Ground-state phase diagram of the 4-state Potts model on the hexagonal lattice of chains

The infinite hexagonal lattice of chains consists of the integer points (x, y, z), with metric R² = 3x² + 3xy + 3y² + 2z². Each site has one of 4 colours s, and H = Σ J δ(sᵢ, sⱼ), counting each pair once, with couplings labelled by symmetry class.

class | R² | example | pairs per site
1 | 2 | (0,0,0) to (0,0,1) | 1
2 | 3 | (0,0,0) to (1,0,0) | 3
6 | 11 | (0,0,0) to (1,0,2), Δz = ±2 | 6

Bound the ground-state energy per site, E₀, for all real J₁, J₂ and J₆.

With spatial averages P = ⟨δ(sᵢ, sⱼ)⟩, the energy per site is E = J₁P₁ + 3J₂P₂ + 6J₆P₆. An inequality that holds in every state of a small cluster can be averaged over all the cluster's symmetry images. That makes it a linear constraint on these moments in any configuration, periodic or not. Below, a, b, c, … are the values on a cluster's sites, in order, and brackets give the classes of their pairs.

On the triangle a (0,0,0), b (0,1,0), c (1,0,2) [ab in class 2; ac, bc in 6], weights 1, 1, −1 give ⟨Σ N²⟩ = 3 + 2P₂ − 4P₆ ≥ 1, or L₁ = 1 + P₂ − 2P₆ ≥ 0. Here N is the total weight of the sites of one colour, and 4 integers with a given sum have the least Σ N² when as equal as possible.
On the parallelogram a (1,0,1), b (1,0,0), c (0,0,0), d (0,0,−1) [ab, cd in 1; bc in 2; da in 6], one of a = b, b = c, c = d, d ≠ a must fail. Their failure rates obey 2(1 − P₁) + (1 − P₂) + (P₆) ≥ 1, or L₂ = 2 − 2P₁ − P₂ + P₆ ≥ 0.
On a (0,0,0), b (1,0,0), c (0,0,1), d (1,0,1), e (0,1,2) [ac, bd in 1; ab, cd in 2; ad, bc, ce, de in a further class 3, with R² = 5; ae, be in 6], weights −1, −1, 1, 1, 1 give ⟨Σ N²⟩ = 5 − 4P₁ + 4P₂ − 4P₆ ≥ 1, or L₃ = 1 − P₁ + P₂ − P₆ ≥ 0.

These, with the obvious P₁ ≥ 0, P₂ ≥ 0, 1 − P₂ ≥ 0 and P₆ ≥ 0, enclose a polytope with 8 vertices. As E is linear, its least value at a vertex bounds E₀ from below.

vertex | k with Lₖ = 0 | P₁ | P₂ | P₆ | E
I | 1, 2, 3 | 1 | 1 | 1 | J₁ + 3J₂ + 6J₆
II | 1 | 0 | 1 | 1 | 3J₂ + 6J₆
III | 2, 3 | 1 | 0 | 0 | J₁
IV | – | 0 | 1 | 0 | 3J₂
V | 1 | 0 | 0 | 1/2 | 3J₆
VI | 2 | 1/2 | 1 | 0 | (J₁ + 6J₂)/2
VII | – | 0 | 0 | 0 | 0
VIII | 1, 3 | 1/2 | 0 | 1/2 | (J₁ + 6J₆)/2

Periodic structures realize these:
I: colour 1 everywhere.
II: colour 1 where z ≡ 0 mod 2; otherwise colour 2 (2-site cell).
III: colour 1 where x − y ≡ 0 mod 3; colour 2 for 1; otherwise colour 3 (3-site cell).
IV: colour 1 where z ≡ 0 mod 3; colour 2 for 1; otherwise colour 3 (3-site cell).
V: colour 1 where x − y − z ≡ 0 mod 3; colour 2 for 1; otherwise colour 3 (3-site cell).
VI: colour 1 where z ≡ 0, 1 mod 4; otherwise colour 2 (4-site cell).
VII: colour 1 at (0,0,0); colour 2 at (0,1,1); colour 3 at (0,1,0); otherwise colour 4, with periods (1,0,1), (1,0,−1), (−1,2,1) (4-site cell).
VIII: colour 1 where 2x − 2y − z ≡ 0, 1 mod 6; colour 2 for 2, 3; otherwise colour 3 (6-site cell).

As all 8 are realized, the bound is always exact. A realized vertex is a ground state wherever no adjacent vertex (in brackets) is lower, for example:
II: J₁ ≥ 0 (I), J₆ ≤ 0 (IV), J₂ + J₆ ≤ 0 (V).
III: J₂ + 2J₆ ≥ 0 (I), 6J₂ ≥ J₁ (VI), J₁ ≤ 0 (VII), 6J₆ ≥ J₁ (VIII).
IV: J₆ ≥ 0 (II), J₁ ≥ 0 (VI), J₂ ≤ 0 (VII).
V: J₂ + J₆ ≥ 0 (II), J₆ ≤ 0 (VII), J₁ ≥ 0 (VIII).
VI: J₁ + 12J₆ ≥ 0 (I), J₁ ≥ 6J₂ (III), J₁ ≤ 0 (IV).
VII: J₁ ≥ 0 (III), J₂ ≥ 0 (IV), J₆ ≥ 0 (V).
VIII: J₁ + 6J₂ + 6J₆ ≥ 0 (I), J₁ ≥ 6J₆ (III), J₁ ≤ 0 (V).

The last table starts from the box in which each moment has its own range, and admits the Lₖ by cluster size. It counts the region's vertices and those that a structure realizes. The searches whose results were kept took under 0.01 s, with candidate clusters and inequalities already listed.

inequalities | vertices | realized | relative volume
none | 8 | 5 | 1.60
up to 3 sites | 8 | 6 | 1.20
up to 4 sites | 8 | 7 | 1.07
up to 5 sites | 8 | 8 | 1.00